A sum of squares for a multi-spin Ising model in a transverse field on a graph of six sites and ten bonds

Each site has a spin ½ with Pauli matrices X, Y, Z, and a string is a product of these. Enclose the lowest eigenvalue E₀ of
  H = −Z₁Z₂Z₃Z₅ − Z₁Z₂Z₃Z₆ − Z₁Z₂Z₄Z₅ − Z₁Z₂Z₄Z₆ − Z₁Z₃Z₄ − Z₂Z₃Z₅Z₆ − Z₂Z₄Z₅Z₆ − Z₃Z₄Z₅ − Z₃Z₄Z₆ − X₁ − X₂ − X₃ − X₄ − X₅ − X₆

Bounds are rounded outwards (lower ones down, upper ones up). Unless stated otherwise, percentages come from the rounded numbers as printed.

Giving each term its own lowest eigenvalue, E₀ ≥ −15. The aim is to write the energy as a constant plus squares A†A, whose means cannot be negative. H is unchanged by the site permutations (1 5 6), (1 5) and (3 4). Average the ground state over the group that these generate, and write ≃ between operators that then have equal means. Then H ≃ −6Z₁Z₂Z₃Z₅ − 3Z₁Z₃Z₄ − 3X₁ − X₂ − 2X₃. In A†A, two strings with real coefficients leave a cross term only if they commute, and a relative factor i reverses that. Take
  A₁ = 8 − 2Z₂Z₄Z₅Z₆ − 2Z₃Z₄Z₅ − 6X₅ − 2iY₅ − 2Z₅Z₆ − iZ₁Z₂Z₄Y₅ + iZ₁Z₂Z₄Y₆
    A₁†A₁ = 118 − 32Z₂Z₄Z₅Z₆ − 32Z₃Z₄Z₅ − 96X₅ − 32Z₅Z₆ + 8Z₂Z₃Z₆ + 8Z₂Z₄X₅Z₆ + 8Z₂Z₄ + 4Z₁X₅Z₆ − 4Z₁Z₅X₆ + 8Z₃Z₄X₅ + 8Z₃Z₄Z₆ + 4Z₁Z₂Z₃X₅ − 24Z₅ − 12Z₁Z₂Z₄Z₅ + 8X₅Z₆ + 4Z₁Z₂Z₄ − 4Z₁Z₂Z₄Y₅Y₆ + 4Z₁Z₂Z₄X₅Z₆ − 4Z₁Z₂Z₄Z₅X₆ − 2Y₅Y₆ ≃ 118 − 44Z₁Z₂Z₃Z₅ − 24Z₁Z₃Z₄ − 96X₁ − 32Z₁Z₅ + 12Z₁Z₂Z₃ + 12Z₁Z₂Z₃X₅ + 8Z₂Z₃ + 8X₁Z₃Z₄ − 24Z₁ + 8Z₁X₅ − 4Y₁Z₂Z₃Y₅Z₆ − 2Y₁Y₅
  A₂ = 9 − 5Z₂Z₃Z₅Z₆ − 4X₂ + 2iY₁ − 2iY₁Z₂Z₃Z₅ + 2iZ₂Z₃Y₅Z₆ − 5Z₂Z₃Z₅
    A₂†A₂ = 159 − 90Z₂Z₃Z₅Z₆ − 72X₂ − 98Z₂Z₃Z₅ − 20X₅ + 50Z₆ + 16Y₁Y₂Z₃Z₅ − 16Y₂Z₃Y₅Z₆ + 8Y₁Z₂Z₃Y₅Z₆ − 20X₅Z₆ ≃ 159 − 90Z₁Z₂Z₃Z₅ − 72X₂ − 98Z₁Z₂Z₃ − 20X₁ + 50Z₁ + 8Y₁Z₂Z₃Y₅Z₆ − 20Z₁X₅
  A₃ = 9 − 4Z₁Z₂Z₃Z₅ − 2Z₁Z₂Z₃Z₆ − 4Z₁Z₃Z₄ − 4X₃ + iY₁ + Z₁Z₆ − iZ₁Z₂Y₃Z₆ + iZ₁Z₂Y₄Z₆
    A₃†A₃ = 137 − 72Z₁Z₂Z₃Z₅ − 44Z₁Z₂Z₃Z₆ − 72Z₁Z₃Z₄ − 68X₃ + 18Z₁Z₆ + 16Z₅Z₆ + 32Z₂Z₄Z₅ − 8X₁Z₂Z₃Z₅ − 8Z₂Z₃Z₅Z₆ + 8X₃Z₅Z₆ + 16Z₂Z₄Z₆ − 4X₁Z₂Z₃Z₆ − 4Z₂Z₃ − 8X₁Z₃Z₄ − 8Z₃Z₄Z₆ + 8Z₂X₃Z₄Z₆ − 8Z₂Z₃X₄Z₆ − 8Z₁X₃Z₆ + 2X₁Z₆ − 2Y₃Y₄ ≃ 137 − 124Z₁Z₂Z₃Z₅ − 80Z₁Z₃Z₄ − 68X₃ + 34Z₁Z₅ + 48Z₁Z₂Z₃ − 12Z₁Z₂Z₃X₅ − 4Z₂Z₃ − 8X₁Z₃Z₄ + 2Z₁X₅ − 2Y₃Y₄
Let W = 2A₁†A₁ + A₂†A₂ + 2A₃†A₃, and compare it with the energy term by term:
operator | coefficient in W | in 72H
Z₁Z₂Z₃Z₅ | 2·(−44) − 90 + 2·(−124) = −426 | −432
Z₁Z₃Z₄ | 2·(−24) + 2·(−80) = −208 | −216
X₁ | 2·(−96) − 20 = −212 | −216
X₂ | −72 | −72
X₃ | 2·(−68) = −136 | −144
Z₁Z₅ | 2·(−32) + 2·34 = 4 | 0
Z₁Z₂Z₃ | 2·12 − 98 + 2·48 = 22 | 0
Z₁Z₂Z₃X₅ | 2·12 + 2·(−12) = 0 | 0
Z₂Z₃ | 2·8 + 2·(−4) = 8 | 0
X₁Z₃Z₄ | 2·8 + 2·(−8) = 0 | 0
Z₁ | 2·(−24) + 50 = 2 | 0
Z₁X₅ | 2·8 − 20 + 2·2 = 0 | 0
Y₁Z₂Z₃Y₅Z₆ | 2·(−4) + 8 = 0 | 0
Y₁Y₅ | 2·(−2) = −4 | 0
Y₃Y₄ | 2·(−2) = −4 | 0
1 | 2·118 + 159 + 2·137 = 669 | 0
So 72H ≃ W − 669 − 6Z₁Z₂Z₃Z₅ − 8Z₁Z₃Z₄ − 4X₁ − 8X₃ − 4Z₁Z₅ − 22Z₁Z₂Z₃ − 8Z₂Z₃ − 2Z₁ + 4Y₁Y₅ + 4Y₃Y₄. As ⟨W⟩ ≥ 0 and no string's mean exceeds 1 in size, E₀ ≥ (−669 − 6 − 8 − 4 − 8 − 4 − 22 − 8 − 2 − 4 − 4)/72 = −739/72 ≥ −10.2639.

For an upper bound, take these blocks side by side (unnormalized, with Z = 1 on ↑):
  7|↑↑⟩ + |↑↓⟩ + |↓↑⟩ on sites 1 and 5, with ⟨X₁⟩ = ⟨X₅⟩ = 14/51, ⟨Z₁⟩ = ⟨Z₅⟩ = 49/51, ⟨Z₁Z₅⟩ = 47/51
  7|↑↑⟩ + |↑↓⟩ + |↓↑⟩ on sites 2 and 6, with ⟨X₂⟩ = ⟨X₆⟩ = 14/51, ⟨Z₂⟩ = ⟨Z₆⟩ = 49/51, ⟨Z₂Z₆⟩ = 47/51
  7|↑↑⟩ + |↑↓⟩ + |↓↑⟩ on sites 3 and 4, with ⟨X₃⟩ = ⟨X₄⟩ = 14/51, ⟨Z₃⟩ = ⟨Z₄⟩ = 49/51, ⟨Z₃Z₄⟩ = 47/51
A term's mean is the product of its parts' means in the blocks. This gives ⟨H⟩ = −(47/51)·(49/51)·(49/51) − (49/51)·(47/51)·(49/51) − (47/51)·(49/51)·(49/51) − (49/51)·(47/51)·(49/51) − (49/51)·(47/51) − (47/51)·(49/51)·(49/51) − (47/51)·(49/51)·(49/51) − (47/51)·(49/51) − (47/51)·(49/51) − 14/51 − 14/51 − 14/51 − 14/51 − 14/51 − 14/51 ≤ −9.4075.

Hence −10.2639 ≤ E₀ ≤ −9.4075, a gap of 9.1% of the trial energy's depth below the spectrum's mean (at 0). Numerically (uncertified) E₀ ≈ −9.6361, so the lower bound has 73% of the slack. Of the unrounded lower bound's slack in the ground state, in shares rounded to add up, the squares in turn hold 20%, 18%, 18%, and the leftover terms 44%.